Barta's bound for the XY model on a 17-site fragment of the honeycomb lattice

For 17 spins 1/2, H = Σ (SᵢˣSⱼˣ + SᵢʸSⱼʸ) over 18 bonds: 1–3, 2–3, 3–4, 4–5, 4–6, 5–7, 6–8, 7–9, 8–9, 8–11, 10–11, 10–13, 11–14, 12–13, 13–15, 14–16, 15–16, 15–17. Bound the lowest energy E with total Sᶻ = 1/2, and the step from E to the lowest energy with Sᶻ = 3/2.

Bounds are rounded outwards (lower ones down, upper ones up) unless marked “about”, and the stars' minima are rounded down. Errors and the step's range come from the printed bounds.

Rotating the sublattice {3,5,6,9,11,13,16,17} by π about z (Marshall) makes every exchange element −1/2, so E ≥ min Hψ/ψ for any ψ > 0 on the 24,310 configurations with 8 spins down. If a counts antiparallel bonds, ψ = 1 has Hψ/ψ = −0.5a. As a is at most 18 and averages 18×2×8×9/(17×16) = 162/17, −9 ≤ E ≤ −4.764.

Take ψ = tᵃ with t = 1.19. Exchanging an antiparallel bond's spins adds −½t^(the change in a) to the diagonal energy. The worst configuration at each a:
a | configurations | down spins of the worst | Hψ/ψ
18 | 1 | {3,5,6,9,11,13,16,17} | −½(7t⁻² + 8t⁻³ + 3t⁻⁴) ≥ −5.594
17 | 5 | {3,4,7,8,10,12,14,15} | −½(2 + 2t⁻¹ + 5t⁻² + 6t⁻³ + 2t⁻⁴) ≥ −5.885
16 | 31 | {3,4,7,8,11,13,16,17} | −½(2 + 6t⁻¹ + 5t⁻² + 2t⁻³ + t⁻⁴) ≥ −6.130
15 | 130 | {3,4,7,8,10,12,16,17} | −½(5 + 5t⁻¹ + 3t⁻² + 2t⁻³) ≥ −6.254
14 | 414 | {3,4,7,8,11,12,15,16} | −½(t + 6 + 5t⁻¹ + 2t⁻²) ≥ −6.403
13 | 1172 | {1,2,6,7,8,13,14,15} | −½(t³ + t + 6 + 3t⁻¹ + 2t⁻²) ≥ −6.405
12 | 2403 | {1,2,5,6,8,11,13,15} | −½(t³ + 3t + 5 + 3t⁻¹) ≥ −6.389
11 | 3676 | {3,4,7,10,11,12,14,17} | −½(t⁴ + 2t² + 2t + 4 + t⁻¹ + t⁻²) ≥ −6.383
10 | 4439 | {3,4,6,9,10,13,15,16} | −½(2t³ + 3t² + t + 3 + t⁻¹) ≥ −6.325
9 | 4492 | {1,2,6,8,9,13,15,16} | −½(t⁴ + t³ + 3t² + t + 3) ≥ −6.065
8 | 3574 | {1,2,5,7,10,11,14,17} | −½(t⁴ + 2t³ + 3t² + 2) ≥ −5.812
7 | 2272 | {4,5,6,7,10,13,15,16} | −½(t⁴ + 2t³ + 4t²) ≥ −5.521
6 | 1148 | {1,5,7,10…14} | −½(2t⁴ + t³ + 3t²) ≥ −4.973
5 | 422 | {1,2,3,7,9,10,12,13} | −½(2t⁴ + 2t³ + t²) ≥ −4.399
4 | 107 | {1,2,3,10…14} | −½(3t⁴ + t²) ≥ −3.717
3 | 20 | {4…11} | −½(t⁴ + 2t³) ≥ −2.688
2 | 3 | {1,3…9} | −½(t⁴ + t²) ≥ −1.711
1 | 1 | {10…17} | −½(t⁴) ≥ −1.003
So E ≥ −6.405. Raising t worsens the row a = 13, and lowering it a = 14. Numerically, those values of a hold 19% and 11% of the true state's weight.

For comparison, a star of d bonds with Sᶻ = m has its lowest level at −Δ/4 − ½√((d+1)²/4 + (Δ² − 1)m²) if |m| ≤ (d − 1)/2, where Δ = 0 is the zz coupling. Its polarized states, at Δd/4, lie higher. H is the sum of the stars of 1, 2 and 3 bonds around {3,5,6,9,11,13,16,17}, with the minima −2/4, −½√(1.5² − 1×0.5²) and −4/4, so E ≥ −0.5 − 4×0.708 − 3×1 = −6.332.

The eigenvector certifies −5.51781 ≤ E ≤ −5.51780. Barta's and Rayleigh's bounds, each optimized, with parameters counted after symmetry and errors relative to that upper end:
  tᵃ (1 parameter): −6.404 (16%) and −5.314 (3.7%)
  a factor per bond and site (32 parameters, 0.4 s): −6.051 (9.7%) and −5.359 (2.9%)
  + pairs at distance 2 (56 parameters, 3 s): −5.776 (4.7%) and −5.456 (1.1%)
Rayleigh's best t is about 1.280, and at its unrounded value Barta's bound is about −7.1.

With 7 spins down, such functions give [−5.654, −5.333]. So by them alone the step lies between −5.654 + 5.456 = −0.198 and −5.333 + 5.776 = 0.443, which doesn't even show its sign. That sector's eigenvector certifies [−5.38538, −5.38537], and the two eigenvectors narrow the difference to [0.13242, 0.13244].